Barta's bound for the XXZ model on a 10-site fragment of the square lattice

For 10 spins 1/2, H = Σ (SᵢˣSⱼˣ + SᵢʸSⱼʸ + 0.5 SᵢᶻSⱼᶻ) over 13 bonds: 1–2, 1–4, 2–5, 3–4, 3–6, 4–5, 4–7, 5–8, 6–7, 6–9, 7–8, 7–10, 9–10. Bound the lowest energy E with total Sᶻ = 0, and the step from E to the lowest energy with Sᶻ = 1.

Bounds are rounded outwards (lower ones down, upper ones up) unless marked “about”, and the stars' minima are rounded down. Errors and the step's range come from the printed bounds.

Rotating the sublattice {1,3,5,7,9} by π about z (Marshall) makes every exchange element −1/2, so E ≥ min Hψ/ψ for any ψ > 0 on the 252 configurations with 5 spins down. If a counts antiparallel bonds, ψ = 1 has Hψ/ψ = 1.625 − 0.75a. As a is at most 13 and averages 13×2×5×5/(10×9) = 65/9, −8.125 ≤ E ≤ −3.791.

Take ψ = tᵃ with t = 1.21. Exchanging an antiparallel bond's spins adds −½t^(the change in a) to the diagonal energy. The worst configuration at each a:
a | configurations | down spins of the worst | Hψ/ψ
13 | 2 | {1,3,5,7,9} | −1.625 − ½(2t⁻² + 4t⁻³ + 4t⁻⁴ + 2t⁻⁵ + t⁻⁶) ≥ −4.915
11 | 4 | {2,3,5,7,9} | −1.125 − ½(t² + 2t⁻¹ + 2t⁻² + 2t⁻³ + 3t⁻⁴ + t⁻⁵) ≥ −4.824
10 | 16 | {2,3,4,8,9} | −0.875 − ½(t + 3 + t⁻¹ + 2t⁻² + 3t⁻³) ≥ −4.923
9 | 28 | {1,4,5,7,9} | −0.625 − ½(t⁴ + 1 + 4t⁻¹ + 3t⁻²) ≥ −4.875
8 | 52 | {1,5,6,8,9} | −0.375 − ½(2t² + 3t + 1 + t⁻¹ + t⁻²) ≥ −4.909
7 | 68 | {1,2,6,7,8} | −0.125 − ½(3t² + 4t) ≥ −4.742
6 | 44 | {2,3,5,6,9} | 0.125 − ½(t⁵ + 3t² + 2t) ≥ −4.579
5 | 34 | {1,3,4,6,7} | 0.375 − ½(t⁵ + t³ + 3t²) ≥ −4.004
3 | 4 | {1…5} | 0.875 − ½(t⁶ + 2t³) ≥ −2.466
So E ≥ −4.923. Raising t worsens the row a = 8, and lowering it a = 10. Numerically, those values of a hold 20% and 22% of the true state's weight.

For comparison, a star of d bonds with Sᶻ = m has its lowest level at −Δ/4 − ½√((d+1)²/4 + (Δ² − 1)m²) if |m| ≤ (d − 1)/2, where Δ = 0.5 is the zz coupling. Its polarized states, at Δd/4, lie higher. H is the sum of the stars of 2, 3 and 4 bonds around {1,3,5,7,9}, with the minima −0.125 − ½√(1.5² − 0.75×0.5²), −0.125 − 4/4 and −0.125 − ½√(2.5² − 0.75×0.5²), so E ≥ −3×0.844 − 1.125 − 1.357 = −5.014.

The eigenvector certifies −4.53185 ≤ E ≤ −4.53184. Barta's and Rayleigh's bounds, each optimized, with parameters counted after symmetry and errors relative to that upper end:
  tᵃ (1 parameter): −4.916 (8.5%) and −4.377 (3.4%)
  a factor per bond (7 parameters): −4.824 (6.4%) and −4.465 (1.5%)
  + pairs at distance 2 (15 parameters): −4.646 (2.5%) and −4.5218 (0.22%)
  + all pairs (20 parameters): −4.600 (1.5%) and −4.5294 (0.054%)
Rayleigh's best t is about 1.297, and at its unrounded value Barta's bound is about −5.6.

With 4 spins down, such functions give [−4.347, −4.2001]. So by them alone the step lies between −4.347 + 4.5294 = 0.1824 and −4.2001 + 4.6 = 0.3999. That sector's eigenvector certifies [−4.20894, −4.20893], and the two eigenvectors narrow the difference to [0.3229, 0.32292].